The binding threshold of a well with an algebraic tail in four dimensions

(a) A particle in four dimensions has H = −∇² + V with V = gP and P = 1/(1 + r²)³ − 3/(1 + r²)⁴ (ħ²/2m = 1). Enclose the coupling g* > 0 above which it has a negative level with angular momentum ℓ = 1.
(b) As in (a), with ℓ = 2.
(c) As in (a), with ℓ = 3.

Bounds are rounded outwards (lower ones down, upper ones up). Gaps and percentages come from the rounded numbers as printed.

(a) Writing ψ = rYf(r), with Y a spherical harmonic, makes f a radial function in 6 dimensions, with ∇²f = f″ + 5f′/r and weight r⁵. Put y = 1/(1 + r²) ∈ (0, 1], so that y′ = −2ry², r² = 1/y − 1 and P = y³ − 3y⁴. For real W(r), integrating ‖f′ + Wf‖² by parts gives H = A†A + U, with A = d/dr + W and U = V + div W − W², where div W = W′ + 5W/r. As A†A ≥ 0, H ≥ inf U, and a number lies under U if the difference can be written with no negative term. If U ≥ 0 at some g, nothing binds there or at any smaller g.

At g = 36, W = r(3y + 9y²) has
  div W = 12y + 24y² + 36y³ and W² = 9y + 45y² + 27y³ − 81y⁴
  U = 3y − 21y² + 45y³ − 27y⁴ = 27y(1 − y)(y − 1/3)² ≥ 0
so g* ≥ 36.

Take f = φ = y⁵. Averaging over the normalized φ², ⟨yⁿ⁺¹⟩/⟨yⁿ⟩ = (n + 7)/(n + 10), so ⟨y⟩ = 7/10, ⟨y²⟩ = 28/55, ⟨y³⟩ = 21/55 and ⟨y⁴⟩ = 42/143. Then
  kinetic = ⟨100y − 100y²⟩ = 70 − 560/11 = 210/11
  potential/g = ⟨y³ − 3y⁴⟩ = 21/55 − 126/143 = −357/715
so it binds once g > (210/11)/(357/715) = 650/17, and g* ≤ 650/17 < 38.24.

So 36.00 ≤ g* ≤ 38.24, a gap of 6.0% of g* itself. Numerically (uncertified) g* ≈ 37.365. On the same scale the lower bound misses it by 3.7%, and the upper by 2.3%.

(b) Writing ψ = r²Yf(r), with Y a spherical harmonic, makes f a radial function in 8 dimensions, with ∇²f = f″ + 7f′/r and weight r⁷. For real W(r), integrating ‖f′ + Wf‖² by parts gives H = A†A + U, with A = d/dr + W and U = V + div W − W², where div W = W′ + 7W/r.

At g = 71, W = r(4y + 14y²) has
  div W = 24y + 64y² + 56y³ and W² = 16y + 96y² + 84y³ − 196y⁴
  U = 8y − 32y² + 43y³ − 17y⁴ = y(y − 2/3)²(269/15 − 17y) + (12/5)y(y − 1/9)² ≥ 0
so g* ≥ 71.

Take f = φ = y⁷. Averaging over the normalized φ², ⟨yⁿ⁺¹⟩/⟨yⁿ⟩ = (n + 10)/(n + 14), so ⟨y⟩ = 5/7, ⟨y²⟩ = 11/21, ⟨y³⟩ = 11/28 and ⟨y⁴⟩ = 143/476. Then
  kinetic = ⟨196y − 196y²⟩ = 140 − 308/3 = 112/3
  potential/g = ⟨y³ − 3y⁴⟩ = 11/28 − 429/476 = −121/238
so it binds once g > (112/3)/(121/238) = 26656/363, and g* ≤ 26656/363 < 73.44.

So 71.00 ≤ g* ≤ 73.44, a gap of 3.4% of g* itself. Numerically (uncertified) g* ≈ 72.530. On the same scale the lower bound misses it by 2.1%, and the upper by 1.3%.

(c) Writing ψ = r³Yf(r), with Y a spherical harmonic, makes f a radial function in 10 dimensions, with ∇²f = f″ + 9f′/r and weight r⁹. For real W(r), integrating ‖f′ + Wf‖² by parts gives H = A†A + U, with A = d/dr + W and U = V + div W − W², where div W = W′ + 9W/r.

At g = 116, W = r(5y + 19y²) has
  div W = 40y + 124y² + 76y³ and W² = 25y + 165y² + 171y³ − 361y⁴
  U = 15y − 41y² + 21y³ + 13y⁴ = 13y²(y − 1/2)² + 34y(y − 177/272)² + 1311y/2176 ≥ 0
so g* ≥ 116.

Take f = φ = y⁹. Averaging over the normalized φ², ⟨yⁿ⁺¹⟩/⟨yⁿ⟩ = (n + 13)/(n + 18), so ⟨y⟩ = 13/18, ⟨y²⟩ = 91/171, ⟨y³⟩ = 91/228 and ⟨y⁴⟩ = 52/171. Then
  kinetic = ⟨324y − 324y²⟩ = 234 − 3276/19 = 1170/19
  potential/g = ⟨y³ − 3y⁴⟩ = 91/228 − 52/57 = −39/76
so it binds once g > (1170/19)/(39/76) = 120, and g* ≤ 120.

So 116.0 ≤ g* ≤ 120.0, a gap of 3.4% of g* itself. Numerically (uncertified) g* ≈ 118.80. On the same scale the lower bound misses it by 2.4%, and the upper by 1.0%.